The three lowest ¹S levels of He, with all forces screened at κ = 0.02

Two electrons move in continuous space around a fixed nucleus of charge 2. In atomic units,
H = p₁²/2 + p₂²/2 − 2exp(−0.02r₁)/r₁ − 2exp(−0.02r₂)/r₂ + exp(−0.02r₁₂)/r₁₂.
The ¹S sector has L = 0, even parity and symmetry in the positions of 1 and 2. Its continuum starts at E∞, the screened 1s energy of He⁺. Enclose its lowest levels E₁ ≤ E₂ ≤ E₃, relative to the binding energies Bₖ = E∞ − Eₖ, taking the bound on E₄ from a homotopy.

Bounds and the final ranges are rounded outwards (lower ends down, upper ends up), but Ritz values along the path to the nearest. Gaps, shortfalls and margins come from the printed numbers, unless stated otherwise.

The start. Dropping exp(−0.02r₁₂)/r₁₂ leaves H(0), two electrons in −2exp(−0.02r)/r. Counting nodes in interval arithmetic gives −1.960298028 ≤ E∞ ≤ −1.960298026. Every other orbital lies above −0.47, and twice that exceeds E∞, so below E∞ one electron stays in 1s. Screening raises a level by between 0 and 0.04:
orbital | Coulomb | screened ≥ | Coulomb + 0.04
1s | −2.00000 | −1.96030 | −1.96000
2s | −0.50000 | −0.46118 | −0.46000
3s | −0.22222 | −0.18480 | −0.18222
4s | −0.12500 | −0.08943 | −0.08500
5s | −0.08000 | −0.04665 | −0.04000
6s | −0.05556 | −0.02471 | −0.01556
7s | −0.04082 | −0.01269 | −0.00082
8s | −0.03125 | −0.00598 | 0.00875
Adding E∞, the lowest ¹S levels of H(0) are at least −3.92060 (1s²), −2.42148 (1s2s), −2.14510 (1s3s), −2.04973 (1s4s), −2.00695 (1s5s), −1.98501 (1s6s), −1.97299 (1s7s) and −1.96628 (1s8s).

The homotopy. H(t) = H(0) + t exp(−0.02r₁₂)/r₁₂ increases with t, so a lower bound on a level holds for all later t. Each step picks a t at which level j is still under the known bound ρ on level j + 1, and bounds level j by Temple's inequality, Eⱼ ≥ ⟨H⟩ − σ²/(ρ − ⟨H⟩), for a function of 101 terms with variance σ². It starts from H(0)'s level 8, and rounds each bound down:
t | known | ⟨H(t)⟩ | σ² | new
0.335 | E₈ ≥ −1.96628 | −1.966921 | 5.43e-7 | E₇ ≥ −1.96777
0.58 | E₇ ≥ −1.96777 | −1.968995 | 1.42e-6 | E₆ ≥ −1.97016
0.815 | E₆ ≥ −1.97016 | −1.971826 | 2.56e-6 | E₅ ≥ −1.97337
1 | E₅ ≥ −1.97337 | −1.977742 | 4.42e-6 | E₄ ≥ −1.97876
So the index falls from 8 to 4, and that level's Ritz value at t = 1 is −1.97776.

The lowest Ritz values along the path, in the homotopy's space of 101 terms:
t | E₁ | E₂ | E₃ | E₄ | E₅
0 | −3.92060 | −2.42147 | −2.14509 | −2.04972 | −2.00694
0.25 | −3.62285 | −2.31761 | −2.10049 | −2.02641 | −1.99359
0.5 | −3.34442 | −2.22762 | −2.06208 | −2.00664 | −1.98253
0.75 | −3.08495 | −2.15101 | −2.02987 | −1.99043 | −1.97375
1 | −2.84417 | −2.08726 | −2.00382 | −1.97776 | −1.96723

Temple and Lehmann. Take the bound on E₄ as ρ = −1.97876. No level lies between E₃ and ρ, so (H − E₃)(H + 1.97876) ≥ 0. Any ψ with ⟨H⟩ < −1.97876 and variance σ² then gives E₃ ≥ ⟨H⟩ − σ²/(−1.97876 − ⟨H⟩). Temple's bound uses the third Rayleigh–Ritz function, and Lehmann's the function that maximizes the right-hand side, among
ψ = P(Ω) exp(−2r₁ − 0.2r₂) + P(Ω − 1) exp(−2r₁ − 0.45r₂) + P(Ω − 2) exp(−2.6r₁ − 1.2r₂) + (1 ↔ 2),
where each P(n) is any polynomial of degree n in r₁, r₂, r₁₂ (absent for n < 0). The table gives the Ritz upper bound, that function's variance, the two lower bounds, and the gap from Lehmann to Ritz.
Ω | terms | Ritz | σ² | Temple | Lehmann | gap/B₃ | seconds
1 | 5 | −1.996 | 0.00381 | −2.22 | −2.029 | 0.76 | 0.1
2 | 15 | −2.00326 | 0.0102 | −2.42 | −2.0073 | 0.093 | 0.3
3 | 34 | −2.00375 | 0.001932 | −2.082 | −2.0063 | 0.059 | 0.5
4 | 65 | −2.00381 | 2.16e-4 | −2.0125 | −2.0055 | 0.039 | 1
5 | 111 | −2.00382 | 4.13e-5 | −2.0055 | −2.00447 | 0.015 | 3
6 | 175 | −2.00382 | 1.29e-5 | −2.00434 | −2.00406 | 0.0055 | 6
At Ω = 2, by the unrounded values, Lehmann gives up about 0.017 in ⟨H⟩ to cut σ² from 0.0102 to 1.55e-4. Interval arithmetic certifies −2.00406 ≤ E₃ ≤ −2.00382, and the upper bound gives the scale B₃ ≈ 0.04352.

A certificate of 10 terms:
ψ = (1 − 0.1557r₂ + 0.008213r₂² + 0.00006746r₁r₂ − 0.00006826r₁r₁₂ − 0.00009139r₂³ − 0.000006793r₁r₂² + 0.000006876r₁r₁₂²) exp(−2r₁ − 0.2r₂) + (−0.9999 − 0.09404r₂) exp(−2r₁ − 0.45r₂) + (1 ↔ 2)
has ⟨H⟩ ≈ −1.98625 and σ² ≈ 1.53e-4. Subtracting 1.53e-4/0.00749 gives E₃ ≥ −2.0067, which is 0.066 B₃ short of the upper bound. Refitting without each term in turn, with unrounded coefficients, multiplies the shortfall by 1.7, 1.8, 1.9, 1.0, 1.0, 1.3, 1.0, 1.0, 1.7, 1.5.

Where the slack in E₃ is. By quadrature, each range of the larger distance holds these shares of the Ritz function's probability and variance:
max(r₁, r₂) | probability at Ω = 5 | σ² at Ω = 2 | σ² at Ω = 5
below 0.2 | < 0.1% | 4.9% | 14.3%
0.2 to 2 | 1.0% | 88.8% | 73.2%
2 to 10 | 23.7% | 5.4% | 12.0%
10 to 30 | 75.3% | 0.8% | 0.3%
above 30 | < 0.1% | 0.1% | 0.2%

Level 2. The lower bound on E₃, rounded down, now serves as ρ = −2.0041, with
ψ = P(Ω) exp(−2r₁ − 0.85r₂) + P(Ω − 2) exp(−3r₁ − 3r₂) + (1 ↔ 2).
Ω | terms | Ritz | σ² | Temple | Lehmann | gap/B₂ | seconds
1 | 4 | −2.023 | 0.201 | −13 | −2.98 | 7.5 | 0.05
2 | 11 | −2.082 | 0.0177 | −2.31 | −2.171 | 0.70 | 0.1
3 | 23 | −2.086 | 0.00496 | −2.147 | −2.100 | 0.11 | 0.3
4 | 42 | −2.0872 | 3.13e-4 | −2.0910 | −2.0886 | 0.011 | 0.5
5 | 69 | −2.087255 | 5.40e-5 | −2.08791 | −2.08744 | 0.0015 | 1
6 | 106 | −2.0872584 | 5.06e-6 | −2.087320 | −2.087289 | 2.4e-4 | 3
7 | 154 | −2.0872586 | 1.61e-6 | −2.087278 | −2.0872679 | 7.3e-5 | 5
At Ω = 2, by the unrounded values, Lehmann gives up about 5.2e-4 in ⟨H⟩ to cut σ² from 0.0177 to 0.00693. So −2.0872679 ≤ E₂ ≤ −2.0872586, and the upper bound gives the scale B₂ ≈ 0.1270.

A certificate of 9 terms:
ψ = (r₂ − 0.69r₂² − 0.053r₂r₁₂ − 0.011r₂⁴) exp(−2r₁ − 0.85r₂) + (1.8 + 2.5r₂ + 0.42r₁₂ + 4.5r₂r₁₂ − 0.78r₁₂²) exp(−3r₁ − 3r₂) + (1 ↔ 2)
has ⟨H⟩ ≈ −2.0855 and σ² ≈ 0.00233. Subtracting 0.00233/0.0814 gives E₂ ≥ −2.115, which is 0.22 B₂ short of the upper bound. Refitted without each term in turn, the shortfall grows by factors of 3.0, 2.5, 1.3, 1.4, 3.7, 2.4, 1.3, 2.7, 1.6.

What mattered for E₂. With the space at Ω = 6 restricted in one way at a time, the unrounded bounds lie this far from the unrounded Ritz value at Ω = 7, in units of B₂:
restriction | terms | Ritz above | Lehmann below
full space | 106 | 1.0e-6 | 2.3e-4
without exp(−3r₁ − 3r₂) | 84 | 3.3e-5 | 0.011
no r₁₂ in P | 37 | 0.014 | 0.13
even powers of r₁₂ in P | 64 | 0.0010 | 0.10
P linear in r₁₂ | 64 | 1.6e-4 | 0.038
P quadratic in r₁₂ | 83 | 4.8e-6 | 0.0027

Level 1. The lower bound on E₂, rounded down, now serves as ρ = −2.088, with
ψ = P(Ω) exp(−2r₁ − 2r₂) + P(Ω − 2) exp(−4.4r₁ − 4.4r₂) + (1 ↔ 2).
Ω | terms | Ritz | σ² | Temple | Lehmann | gap/B₁ | seconds
0 | 1 | −2.69 | 1.10 | −4.6 | −4.6 | 2.2 | 0.03
1 | 3 | −2.828 | 0.151 | −3.04 | −2.920 | 0.10 | 0.04
2 | 8 | −2.8435 | 0.0176 | −2.867 | −2.8518 | 0.0094 | 0.1
3 | 16 | −2.84408 | 0.00255 | −2.8475 | −2.8458 | 0.0019 | 0.2
5 | 47 | −2.84417989 | 7.045e-5 | −2.844274 | −2.844228 | 5.4e-5 | 0.9
7 | 104 | −2.84418056 | 2.30e-6 | −2.8441837 | −2.8441822 | 1.9e-6 | 3
At Ω = 2, by the unrounded values, Lehmann gives up about 9.5e-4 in ⟨H⟩ to cut σ² from 0.0176 to 0.00695. So −2.8441822 ≤ E₁ ≤ −2.84418056, and the upper bound gives the scale B₁ ≈ 0.8839.

A certificate of 8 terms:
ψ = (1 + 0.64r₂² − 0.34r₁r₂ + 0.6r₂r₁₂ − 0.1r₁₂²) exp(−2r₁ − 2r₂) + (0.38r₁₂ + 1.9r₂r₁₂ + 3.2r₁r₂r₁₂) exp(−4.4r₁ − 4.4r₂) + (1 ↔ 2)
has ⟨H⟩ ≈ −2.8392 and σ² ≈ 0.0151. Subtracting 0.0151/0.7512 gives E₁ ≥ −2.860, which is 0.018 B₁ short of the upper bound. Refitted without each term in turn, the shortfall grows by factors of 61, 7.3, 5.5, 8.1, 1.9, 1.6, 1.8, 2.5.

Uncertified moments of three trial functions for E₁, where a cusp is the mean logarithmic slope of ψ at contact:
function | Ritz, Ω = 2 | Lehmann, Ω = 2 | Ritz, Ω = 7
⟨r₁⟩ = ⟨r₂⟩ | 0.9244 | 0.9110 | 0.9296
⟨r₁₂⟩ | 1.412 | 1.385 | 1.422
⟨1/r₁₂⟩ | 0.9489 | 0.9629 | 0.9457
cusp in r₁ (Kato's value: −2) | −2.022 | −2.010 | −2.000
cusp in r₁₂ (Kato's value: 0.5) | 0.402 | 0.466 | 0.499

What the starting level buys:
start at t = 0 | steps in t | E₄ ≥ | margin over E₃'s upper bound, in B₃
E₄ ≥ −2.04973 | none | −2.04973 | too low
E₅ ≥ −2.00695 | 0.46 | −2.01175 | too low
E₆ ≥ −1.98501 | 0.4, 0.75 | −1.99317 | 0.24
E₇ ≥ −1.97299 | 0.36, 0.645, 0.94 | −1.98314 | 0.48
E₈ ≥ −1.96628 | 0.335, 0.58, 0.815, 1 | −1.97876 | 0.58

What follows. One unit of energy is about 27.211 eV, and the approximate values come from the lower ends. The last 2 columns show how far each lower bound falls short of the best upper one, divided by that level's scale.
k | Bₖ | ≈ Bₖ in eV | H(0) | Lehmann
1 | 0.88388253 to 0.88388418 | 24.1 | 1.2 | 1.9e-6
2 | 0.1269605 to 0.1269699 | 3.45 | 2.6 | 7.3e-5
3 | 0.04352 to 0.04377 | 1.18 | 3.2 | 0.0055
The fourth ¹S level is bound by at most 0.019.